Shooting with a truncated series for a Coulomb-plus-linear potential in four dimensions

(a) A particle in four dimensions has H = −∇² + V with V = r/20 − 6/r (ħ²/2m = 1). E₀ is its lowest energy. Enclose E₀ with a few terms of a Taylor series.
(b) As in (a), with V = r/10 − 6/r.
(c) As in (a), with V = r/2 − 6/r.

(a) The ground state has no node, so work among radial states. Here ∇²ψ = ψ″ + 3ψ′/r, with weight r³.

Solve (H − E)Pφ = 0 by a series P = Σcₙrⁿ with c₀ = 1, and cut it off, leaving (H − E)Pφ = Rφ. If P > 0 and R ≥ 0, Barta's inequality gives E₀ ≥ E. If R ≤ 0 up to a first zero of P, then Pφ cut off there is a trial state, and E₀ ≤ E.

With E = −4 and φ = e^(−2r), n(n + 2)cₙ = (4n − 4)cₙ₋₁ + (1/20)cₙ₋₃. So c₁ = 0/3 = 0 and c₂ = 0/8 = 0. Stopping there,
  P = 1 > 0
  R = r/20 ≥ 0
so E₀ ≥ −4.

With E = −39/10 and φ = e^(−2r), n(n + 2)cₙ = (4n − 4)cₙ₋₁ − (1/10)cₙ₋₂ + (1/20)cₙ₋₃. So c₁ = 0/3 = 0 and c₂ = (−1/10)/8 = −1/80. Stopping there,
  P(12) = 1 − 9/5 < 0
  −R = r³/1600 − r²/800 + r/20 = (1/1600)r(r − 1)² + 79r/1600 ≥ 0 up to r = 12
so E₀ ≤ −39/10 = −3.9.

So −4.000 ≤ E₀ ≤ −3.900, a gap of 2.5% of the kinetic energy (4.05). Numerically (uncertified) E₀ ≈ −3.9502. On the same scale the lower bound misses it by 1.2%, and the upper by 1.2%.

(b) With E = −4 and φ = e^(−2r), n(n + 2)cₙ = (4n − 4)cₙ₋₁ + (1/10)cₙ₋₃. So c₁ = 0/3 = 0 and c₂ = 0/8 = 0. Stopping there,
  P = 1 > 0
  R = r/10 ≥ 0
so E₀ ≥ −4.

With E = −19/5 and φ = e^(−2r), n(n + 2)cₙ = (4n − 4)cₙ₋₁ − (1/5)cₙ₋₂ + (1/10)cₙ₋₃. So c₁ = 0/3 = 0 and c₂ = (−1/5)/8 = −1/40. Stopping there,
  P(8) = 1 − 8/5 < 0
  −R = r³/400 − r²/200 + r/10 = (1/400)r(r − 1)² + 39r/400 ≥ 0 up to r = 8
so E₀ ≤ −19/5 = −3.8.

So −4.000 ≤ E₀ ≤ −3.800, a gap of 4.9% of the kinetic energy (4.10). Numerically (uncertified) E₀ ≈ −3.9008. On the same scale the lower bound misses it by 2.4%, and the upper by 2.5%.

(c) With E = −18/5 and φ = e^(−3r/2), n(n + 2)cₙ = (3n − 9/2)cₙ₋₁ + (27/20)cₙ₋₂ + (1/2)cₙ₋₃. So c₁ = (−3/2)/3 = −1/2 and c₂ = (−3/4 + 27/20)/8 = 3/40. Stopping there,
  P = 3r²/40 − r/2 + 1 = (1/16)(r − 4)² + r²/80 > 0
  R = 3r³/80 − 119r²/800 + 13r/80 = (3/80)r(r − 2)² + r²/800 + r/80 ≥ 0
so E₀ ≥ −18/5 = −3.6.

With E = −17/5 and φ = e^(−2r), n(n + 2)cₙ = (4n − 4)cₙ₋₁ − (3/5)cₙ₋₂ + (1/2)cₙ₋₃. So c₁ = 0/3 = 0 and c₂ = (−3/5)/8 = −3/40. Stopping there,
  P(5) = 1 − 15/8 < 0
  −R = 3r³/80 − 9r²/200 + r/10 = (3/80)r(r − 3/5)² + 173r/2000 ≥ 0 up to r = 5
so E₀ ≤ −17/5 = −3.4.

With E = −7/2 and φ = e^(−5r/2), n(n + 2)cₙ = (5n − 7/2)cₙ₋₁ − (11/4)cₙ₋₂ + (1/2)cₙ₋₃. So c₁ = (3/2)/3 = 1/2, c₂ = (13/4 − 11/4)/8 = 1/16, c₃ = (23/32 − 11/8 + 1/2)/15 = −1/96 and c₄ = (−11/64 − 11/64 + 1/4)/24 = −1/256. Stopping there,
  P(7) = 1 + 7/2 + 49/16 − 343/96 − 2401/256 < 0
  −R = r⁵/512 − 17r⁴/3072 + 37r³/1536 = (1/512)r³(r − 17/12)² + 1487r³/73728 ≥ 0 up to r = 7
so E₀ ≤ −7/2 = −3.5.

So −3.600 ≤ E₀ ≤ −3.500, a gap of 2.2% of the kinetic energy (4.45). Numerically (uncertified) E₀ ≈ −3.5169. On the same scale the lower bound misses it by 1.9%, and the upper bounds −3.400 and −3.500 by 2.6% and 0.38%.